Weighted clusters for the spin-1/2 XY model on the rhombohedral lattice, J = (1, 0.5), Δ = 0

Spins 1/2 sit on the infinite rhombohedral lattice (triangular layers in ABC stacking). Its 3D cell has one site (A), and A(1,−1,0) is A shifted by (1,−1,0) cells. Each cell's six bonds form two symmetry classes:
class 1, J₁ = 1: A–A(1,−1,0), A–A(1,0,1), A–A(0,1,1) (in a layer, making sheets)
class 2, J₂ = 0.5: A–A(1,0,0), A–A(0,1,0), A–A(0,0,1) (between layers, making a connected net)
H = Σ J (SˣᵢSˣⱼ + SʸᵢSʸⱼ + Δ SᶻᵢSᶻⱼ) counts each bond once, with Δ = 0 and ħ = 1. Bound the ground-state energy per site, e.

Bounds are rounded outwards (lower ones down, upper ones up), and a tiny safety margin can shift even round values. Unless stated otherwise, gaps and percentages come from the printed numbers.

Let t₁, t₂ be the means of ⟨SˣSˣ + SʸSʸ⟩ over each class and z₁, z₂ those of ⟨SᶻSᶻ⟩ over each class. Then e = 3t₁ + 1.5 t₂. One bond splits by its total Sᶻ, with levels −0.5, 0.5, 0 in class 1; −0.25, 0.25, 0 in class 2. Term by term, e ≥ −3 × 0.5 − 3 × 0.25 = −2.2500.

Any state bounds e from above. These repeat a unit along the given cell vectors, perhaps with commuting or disjoint gates on top, so that interval arithmetic can evaluate them on the infinite lattice.
optimized unit | repeated by | e ≤
seven unentangled spins | (1,2,1) (1,0,2) (1,−1,−1) | −0.3990
seven spins with 42 commuting gates exp(−iθSᶻSᶻ), one a bond, in local axes | (1,2,1) (1,0,2) (1,−1,−1) | −0.4288
one 16-site cluster | (3,0,2) (1,−1,−2) (0,2,0) | −0.4252
one 16-site cluster joined by four 4-site gates | (3,0,2) (1,−1,−2) (0,2,0) | −0.4334

For Anderson's cluster bound, spread one cell's total couplings, 3 for t₁, 1.5 for t₂, 0 for z₁ and 0 for z₂, over the matching terms in a cluster, to make an operator W. Averaged over its symmetry copies, ⟨W⟩ = e in the ground state, so e ≥ λ for its lowest eigenvalue λ. The weights can be tuned, and other terms added with weights that cancel over equivalent places, since neither changes that average. These are six of 50 clusters tried with tuned weights, each the best trade-off of bound and simplicity in its size range, except V, picked as a weaker contrast:
I, a triangle with two of its 22 neighbours: A, A(1,0,0), A(0,0,−1), A(0,1,0), A(1,−1,−1)
II, a tetrahedron with three of its 24 neighbours: A, A(1,0,0), A(0,1,0), A(0,0,−1), A(1,1,1), A(1,−1,−1), A(−1,1,−1)
III, a class-1 triangle with six of its 22 neighbours: A, A(1,−1,0), A(0,−1,−1), A(1,0,0), A(0,0,−1), A(1,−1,−1), A(1,0,1), A(−1,0,−1), A(1,−2,−1)
IV, a triangle with nine of its 22 neighbours: A, A(1,0,0), A(0,0,−1), A(0,1,0), A(1,−1,−1), A(1,−1,0), A(0,−1,−1), A(0,−1,0), A(1,0,1), A(−1,0,−1), A(−1,1,0), A(0,1,1)
V, a class-1 triangle with nine of its 22 neighbours: A, A(1,−1,0), A(0,−1,−1), A(1,0,0), A(0,0,−1), A(1,−1,−1), A(1,0,1), A(−1,0,−1), A(1,−2,−1), A(0,1,0), A(2,−1,0), A(0,−1,−2)
VI, a triangle with eleven of its 22 neighbours: A, A(1,0,0), A(0,0,−1), A(0,1,0), A(1,−1,−1), A(1,−1,0), A(0,−1,−1), A(0,−1,0), A(1,0,1), A(−1,0,−1), A(−1,1,0), A(0,1,1), A(−1,0,0), A(0,0,1)

The table has certified lower bounds on e, with the number of free weights in brackets. The gap is from a row's best bound to the best trial state's energy, relative to that energy's magnitude, 0.4334.
cluster | sites | bonds by class | equal weights | tuned weights | added pair terms | added four-site terms | gap | seconds
I | 5 | 5+3 | −0.8087 | −0.6684 (6) | none free | −0.6275 (10) | 45% | <0.1
II | 7 | 9+3 | −0.8532 | −0.6210 (2) | none free | −0.6210 (3) | 43% | 0.2
III | 9 | 12+9 | −0.5943 | −0.5662 (6) | none free | −0.5607 (22) | 29% | 0.6
IV | 12 | 17+14 | −0.6528 | −0.5252 (32) | −0.5214 (58) | not run | 20% | 10
V | 12 | 18+12 | −0.6003 | −0.5502 (4) | −0.5473 (6) | −0.5311 (41) | 23% | 3
VI | 14 | 20+20 | −0.6197 | −0.5153 (42) | −0.5119 (82) | not run | 18% | 43
On VI, tuned weights close 56% of the gap from −0.6197 and added pair terms 1.8%.

Number the sites of V from 1 to 12. Each row's terms share its weight evenly.
for | terms | equal weight | mean in a ground state of that W | tuned weight
t₁ | 1–2, 1–3, 2–3, 4–5, 4–6, 5–6 | 1 | −0.115 | 1.39
t₁ | 1–7, 1–8, 2–7, 2–9, 3–8, 3–9, 4–10, 4–11, 5–10, 5–12, 6–11, 6–12 | 2 | −0.155 | 1.61
t₂ | 1–4, 1–5, 2–4, 2–6, 3–5, 3–6 | 0.75 | 0.075 | 1.08
t₂ | 1–10, 2–11, 3–12, 4–7, 5–8, 6–9 | 0.75 | −0.308 | 0.42
z₁ | 1–2, 1–3, 2–3, 4–5, 4–6, 5–6 | 0 | −0.033 | 0.04
z₁ | 1–7, 1–8, 2–7, 2–9, 3–8, 3–9, 4–10, 4–11, 5–10, 5–12, 6–11, 6–12 | 0 | −0.062 | −0.04
z₂ | 1–4, 1–5, 2–4, 2–6, 3–5, 3–6 | 0 | 0.023 | −0.14
z₂ | 1–10, 2–11, 3–12, 4–7, 5–8, 6–9 | 0 | −0.109 | 0.14
Equal weights let t₂ be −0.308 on 1–10 but 0.075 on the equivalent 1–4. Tuning gives these two terms the weights 0.070 and 0.18, and both means become −0.075 in a mixture of the tuned W's lowest states. For total Sᶻ = 0, 1, 2, 3, 4, W's lowest levels are −0.5502, −0.5380, −0.5268, −0.4712, −0.3534, and no other sector goes below the least of them. With these rounded weights, interval Cholesky factorization proves W ≥ −0.5502, so e ≥ −0.5502.

That optimum still tells apart operators that the lattice makes equivalent. Added terms equalize the sets (a) and (b) in turn.
set | added terms | mean just before its turn | weight
(a) | Sᶻ₁Sᶻ₆, Sᶻ₃Sᶻ₄, Sᶻ₂Sᶻ₅ | −0.017 | 0.11
(a) | Sᶻ₇Sᶻ₁₁, Sᶻ₈Sᶻ₁₀, Sᶻ₈Sᶻ₁₂, Sᶻ₉Sᶻ₁₁, Sᶻ₇Sᶻ₁₀, Sᶻ₉Sᶻ₁₂ | −0.043 | −0.11
(b) | SˣSˣ + SʸSʸ on 1–6, 2–5, 3–4 | 0.102 | −0.06
(b) | SˣSˣ + SʸSʸ on 7–10, 7–11, 8–10, 8–12, 9–11, 9–12 | 0.111 | 0.06
The eight earlier weights are now 1.45, 1.55, 1, 0.5, 0.27, −0.27, 0.03, −0.03. With this rounding, W ≥ −0.5473, so e ≥ −0.5473, a gain of 0.0029. With unrounded weights, the two steps bring 90% and 10% of the gain.

The best lower bound is the table's entry for VI with added pair terms, whose certificate isn't printed. So −0.5119 ≤ e ≤ −0.4334, which is 0.0344 to 0.1129 below the unentangled state's −0.3990. Diagonalizing 15 sites with periods (2,−1,−1) (2,−2,1) (1,2,2) gives an uncertified −0.3759, which the upper bound rules out for the infinite lattice.
uncertified mean | optimum of cluster VI | best trial state | difference × coefficient in e
t₁ | −0.1306 | −0.1188 | 0.0354
t₂ | −0.0801 | −0.0513 | 0.0432
z₁ | −0.0393 | −0.0233 | 0.0000
z₂ | −0.0099 | −0.0021 | 0.0000
The last column adds up to 0.0786, which differs from cluster VI's gap of 0.0785 owing to rounding.

Retuning cluster IV, without added terms, at other values of Δ gives these bounds, beside its uncertified means:
Δ | e ≥ | t₁ | t₂ | z₁ | z₂
−0.6 | −0.6751 | 0.00 | 0.00 | 0.25 | 0.25
−0.4 | −0.4760 | −0.12 | −0.10 | −0.02 | −0.01
−0.2 | −0.4984 | −0.13 | −0.10 | −0.03 | −0.02
0.2 | −0.5562 | −0.13 | −0.09 | −0.05 | −0.02
0.4 | −0.5915 | −0.13 | −0.08 | −0.05 | −0.02
0.8 | −0.6733 | −0.13 | −0.08 | −0.06 | −0.03
Used as a trial state at another Δ, the original ground state has energy e + (3z₁ + 1.5 z₂)(Δ), which can't be below that row's bound. Since e ≤ −0.4334, Δ = 0.8 gives 3z₁ + 1.5 z₂ ≥ (−0.6733 + 0.4334)/0.8 ≥ −0.300 and Δ = −0.4 gives 3z₁ + 1.5 z₂ ≤ (−0.4760 + 0.4334)/(−0.4) ≤ 0.107.